The one-dimensional soft-Coulomb model of [Li–He–H]³⁺

Three electrons on a continuous line repel by w(r) = 1/√(r² + 1), in atomic units. Fixed nuclei of charges 3, 2 and 1 at x = −4, 0 and 4 attract each with v(x) = −3/√((x + 4)² + 1) − 2/√(x² + 1) − 1/√((x − 4)² + 1). E is the lowest doublet, and E′ the lowest quartet. Nuclear repulsion is not included.

Bounds, including those on v, orbital energies and Onsager's cost, are rounded outwards (lower ones down, upper ones up). Gaps and the percentage recovered come from the printed numbers.

Cutting the line at ±12 with Neumann conditions can only lower E, and v ≥ −0.601 outside. With one, two or three electrons out there, their repulsion dropped and the rest bounded as below, the energy is at least −5.251 − 0.601 = −5.852, −2.974 − 2 × 0.601 = −4.176 or −3 × 0.601 = −1.803. So a lower bound for |x| < 12 holds on the whole line, up to −5.852.

At the nuclei, v(−4) = −3 − 2/√17 − 1/√65 = −3.609, v(0) = −3/√17 − 2 − 1/√17 = −2.970 and v(4) = −3/√65 − 2/√17 − 1 = −1.857. Inside the cuts, orbitals 1 to 5 have energies of at least −2.974, −2.511, −2.062, −1.718, −1.518. Dropping w gives E ≥ −2 × 2.974 − 2.511 = −8.459.

Onsager: w is positive definite, so the three electrons with countercharges 1.5, 1 and 0.1 at −4, 0 and 4 have energy ≥ 0, self-terms included. In place of their repulsion, v becomes −1.5/√((x + 4)² + 1) − 1/√(x² + 1) − 0.9/√((x − 4)² + 1), at a cost of ½(3 + 1.5² + 1² + 0.1²)w(0) + 1.6w(4) + 0.15w(8) ≤ 3.537. The new levels inside the cuts give E ≥ −2 × 1.460 − 1.271 − 3.537 = −7.728, recovering 55% of w's effect (about 1.33).

A preliminary trial state gives E ≤ −7.12. Bazley's inequality w ≥ P[P(w + c)⁻¹P]⁻¹P − c holds for any projection P and shift c > 0. If P keeps the orbital products with energy under the cutoff −7.12 + 3c, all others stay at or above −7.12, and a finite matrix gives the bound. Projected singly, the pairs in the orbitals (1,1,2), even or odd under exchange, would trade means for harmonic means:
pair | number | ⟨w⟩ | 1/⟨1/(w + 0.2)⟩ − 0.2
(1,1) even | 1 | 0.776 | 0.729
(1,2) odd | 1.5 | 0.321 − 0.019 ≈ 0.302 | 0.282
(1,2) even | 0.5 | 0.321 + 0.019 ≈ 0.340 | 0.300
First order is about −8.459 + 0.776 + 1.5 × 0.302 + 0.5 × 0.340 ≈ −7.060. The cutoff −6.52 keeps 27 doublets and gives −7.140. The best trial state's main configurations in the first eight orbitals have these uncertified weights.
orbitals | energy | in that matrix's lowest state | in the best trial state
(1,1,2) | −2 × 2.974 − 2.511 = −8.459 | 0.9287 | 0.9252
(1,1,3) | −2 × 2.974 − 2.062 = −8.010 | 0.0492 | 0.0489
(1,1,4) | −2 × 2.974 − 1.718 = −7.666 | 0.0097 | 0.0097
(1,2,4) | −2.974 − 2.511 − 1.718 = −7.203 | 0.0028 | 0.0032
(1,2,3) | −2.974 − 2.511 − 2.062 = −7.547 | 0.0035 | 0.0030
(1,2,5) | −2.974 − 2.511 − 1.518 = −7.003 | 0.0018 | 0.0023
(2,3,3) | −2.511 − 2 × 2.062 = −6.635 | 0.0014 | 0.0021
all others | – | 0.0029 | 0.0056

Rayleigh–Ritz with walls at ±12 gives upper bounds, and gaps are relative to w's effect, 1.33.
c | cutoff | Neumann states | lower | upper | gap | time
0.2 | −6.52 | 27 | −7.140 | −7.122 | 1.4% | 80 ms
0.5 | −5.62 | 79 | −7.1313 | −7.1253 | 0.45% | 0.10 s
1 | −4.12 | 323 | −7.1282 | −7.1267 | 0.11% | 0.23 s
1.5 | −2.62 | 863 | −7.12751 | −7.12702 | 0.037% | 1.0 s
So −7.12751 ≤ E ≤ −7.12702. The trial state has ⟨Σw⟩ ≈ 1.28 and largest natural occupations 1.991, 1.000, 0.008, 0.001, with 1.97, 1.01 and 0.02 electrons nearest to x = −4, 0 and 4.

The same method encloses the other state.
state | bound without w (inside the cuts) | main orbitals and weight | lower | upper | minus E
lowest quartet | −7.547 | (1,2,3), 79% | −6.48349 | −6.48337 | [0.64353, 0.64414]

Moving the three nuclei gives:
spacings | nuclear repulsion | that plus E | E′ − E
3, 3 | 8w(3) + 3w(6) = 3.0230 | [−4.68135, −4.68088] | [0.64267, 0.64348]
3.5, 3.5 | 8w(3.5) + 3w(7) = 2.6220 | [−4.7548, −4.7533] | [0.63071, 0.63249]
4, 4 | 8w(4) + 3w(8) = 2.312389 | [−4.81513, −4.81463] | [0.64353, 0.64414]
4.5, 4.5 | 8w(4.5) + 3w(9) = 2.0667 | [−4.8676, −4.8661] | [0.65842, 0.66034]
5.5, 5.5 | 8w(5.5) + 3w(11) = 1.7027 | [−4.9494, −4.9478] | [0.6789, 0.6817]
The total falls at each step outwards.